Three lower bounds compared for a three-term power-law potential in three dimensions

(a) A particle in three dimensions has H = −∇² + V with V = r² + r/4 + 6/r² (ħ²/2m = 1). E₀ is its lowest energy. Bound E₀ by a solvable potential, by a factorization and by Temple's inequality.
(b) As in (a), with V = r² + r/2 + 6/r².

Bounds are rounded outwards (lower ones down, upper ones up), and energy variances are rounded up. Gaps, percentages and ratios of misses come from the rounded numbers as printed.

(a) The ground state has no node, so work among radial states. Here ∇²ψ = ψ″ + 2ψ′/r, with weight r².

The isotonic potential V₀ = r² + 345/(64r²) has levels eₙ = 4n + 27/4. Since
  r²(V − V₀ − 19/30) = r³/4 − 19r²/30 + 39/64 = (r − 5/3)²(r/4 + 34/195) + (1/39)(r − 53/24)² ≥ 0
min–max gives E₀ ≥ 27/4 + 19/30 = 443/60.

For real W(r), integrating ‖ψ′ + Wψ‖² by parts gives H = A†A + U, with A = d/dr + W and U = V + div W − W², where div W = W′ + 2W/r (it is enough to treat ψ that vanish near r = 0). As A†A ≥ 0, E₀ ≥ inf U, and a number lies under U if the difference can be written with no negative term. With W = kr + b + a/r, U = (1 − k²)r² + (1/4 − 2bk)r − 2ak − b² + 3k + (2b − 2ab)/r + (−a² + a + 6)/r², and inf U is largest near a = −2.00, b = 0.0614 and k = 1.00. For W = r + 1/15 − 2/r,
  div W = 3 + 2/(15r) − 2/r² and W² = r² + 2r/15 − 899/225 − 4/(15r) + 4/r²
  U = 7r/60 + 1574/225 + 2/(5r)
  r(U − 2971/400) = 7r²/60 − 311r/720 + 2/5 = (7/60)(r − 311/168)² + 47/241920 ≥ 0
so E₀ ≥ 2971/400 > 7.427.

Let E₁ be the next level in this sector. The isotonic potential V₀ = r² + 40/(9r²) has levels eₙ = 4n + 19/3. Since
  r²(V − V₀ − 3/4) = r³/4 − 3r²/4 + 14/9 = (r − 2)²(r/4 + 1/4) + 5/9 ≥ 0
min–max gives E₁ ≥ 31/3 + 3/4 = 133/12 > 11. If E₁ ≥ ρ, then (H − E₀)(H − ρ) ≥ 0, so a state of mean energy η < ρ and variance σ² gives Temple's bounds η − σ²/(ρ − η) ≤ E₀ ≤ η.

For ψ = φ = r⁴ e^(−3r), (H + 9)ψ = (r² + r/4 + 30/r − 14/r²)φ. Averaging over the normalized φ², ⟨rⁿ⁺¹⟩/⟨rⁿ⟩ = (n + 11)/6, so ⟨1/r⁴⟩ = 9/35, ⟨1/r³⟩ = 3/10, ⟨1/r²⟩ = 2/5, ⟨1/r⟩ = 3/5, ⟨r⟩ = 11/6, ⟨r²⟩ = 11/3, ⟨r³⟩ = 143/18 and ⟨r⁴⟩ = 1001/54. Then
  (ψ, (H + 9)ψ) = ⟨r² + r/4 + 30/r − 14/r²⟩ = 11/3 + 11/24 + 18 − 28/5 = 661/40
  ‖(H + 9)ψ‖² = ⟨r⁴ + r³/2 + r²/16 + 60r − 13 − 7/r + 900/r² − 840/r³ + 196/r⁴⟩ = 1001/54 + 143/36 + 11/48 + 110 − 13 − 21/5 + 360 − 252 + 252/5 = 591707/2160
so η = −9 + 661/40 = 301/40 and σ² = 591707/2160 − (661/40)² < 0.863. Thus E₀ ≥ 301/40 − 0.863/(11 − 301/40) > 7.276.

So 7.427 ≤ E₀ ≤ 7.525, a gap of 4.5% of the zero-point energy (2.16). Numerically (uncertified) E₀ ≈ 7.4477. On the same scale the lower bounds 7.383, 7.427 and 7.276 miss it by 3.0%, 0.96% and 7.9%, and the upper by 3.6%. Here the factorization comes 0.0647/0.0207 ≈ 3.1 times closer than the solvable potential.

(b) The isotonic potential V₀ = r² + 77/(16r²) has levels eₙ = 4n + 13/2. Since
  r²(V − V₀ − 5/4) = r³/2 − 5r²/4 + 19/16 = (r − 5/3)²(r/2 + 5/12) + 13/432 ≥ 0
min–max gives E₀ ≥ 13/2 + 5/4 = 31/4.

With W = kr + b + a/r, U = (1 − k²)r² + (1/2 − 2bk)r − 2ak − b² + 3k + (2b − 2ab)/r + (−a² + a + 6)/r², and inf U is largest near a = −2.00, b = 0.121 and k = 1.00. For W = r + 3/25 − 2/r,
  div W = 3 + 6/(25r) − 2/r² and W² = r² + 6r/25 − 2491/625 − 12/(25r) + 4/r²
  U = 13r/50 + 4366/625 + 18/(25r)
  r(U − 4906/625) = 13r²/50 − 108r/125 + 18/25 = (162/625)(r − 5/3)² + r²/1250 ≥ 0
so E₀ ≥ 4906/625 > 7.849.

The isotonic potential V₀ = r² + 15/(4r²) has levels eₙ = 4n + 6. Since
  r²(V − V₀ − 3/2) = r³/2 − 3r²/2 + 9/4 = (r − 2)²(r/2 + 1/2) + 1/4 ≥ 0
min–max gives E₁ ≥ 10 + 3/2 = 23/2.

For ψ = φ = r⁴ e^(−3r), (H + 9)ψ = (r² + r/2 + 30/r − 14/r²)φ. Averaging over the normalized φ², ⟨rⁿ⁺¹⟩/⟨rⁿ⟩ = (n + 11)/6, so ⟨1/r⁴⟩ = 9/35, ⟨1/r³⟩ = 3/10, ⟨1/r²⟩ = 2/5, ⟨1/r⟩ = 3/5, ⟨r⟩ = 11/6, ⟨r²⟩ = 11/3, ⟨r³⟩ = 143/18 and ⟨r⁴⟩ = 1001/54. Then
  (ψ, (H + 9)ψ) = ⟨r² + r/2 + 30/r − 14/r²⟩ = 11/3 + 11/12 + 18 − 28/5 = 1019/60
  ‖(H + 9)ψ‖² = ⟨r⁴ + r³ + r²/4 + 60r + 2 − 14/r + 900/r² − 840/r³ + 196/r⁴⟩ = 1001/54 + 143/18 + 11/12 + 110 + 2 − 42/5 + 360 − 252 + 252/5 = 31255/108
so η = −9 + 1019/60 = 479/60 and σ² = 31255/108 − (1019/60)² < 0.965. Thus E₀ ≥ 479/60 − 0.965/(23/2 − 479/60) = 19519/2532 > 7.708.

So 7.849 ≤ E₀ ≤ 7.984, a gap of 6.1% of the zero-point energy (2.22). Numerically (uncertified) E₀ ≈ 7.8884. On the same scale the lower bounds 7.750, 7.849 and 7.708 miss it by 6.2%, 1.8% and 8.1%, and the upper by 4.3%. Here the factorization comes 0.1384/0.0394 ≈ 3.5 times closer than the solvable potential.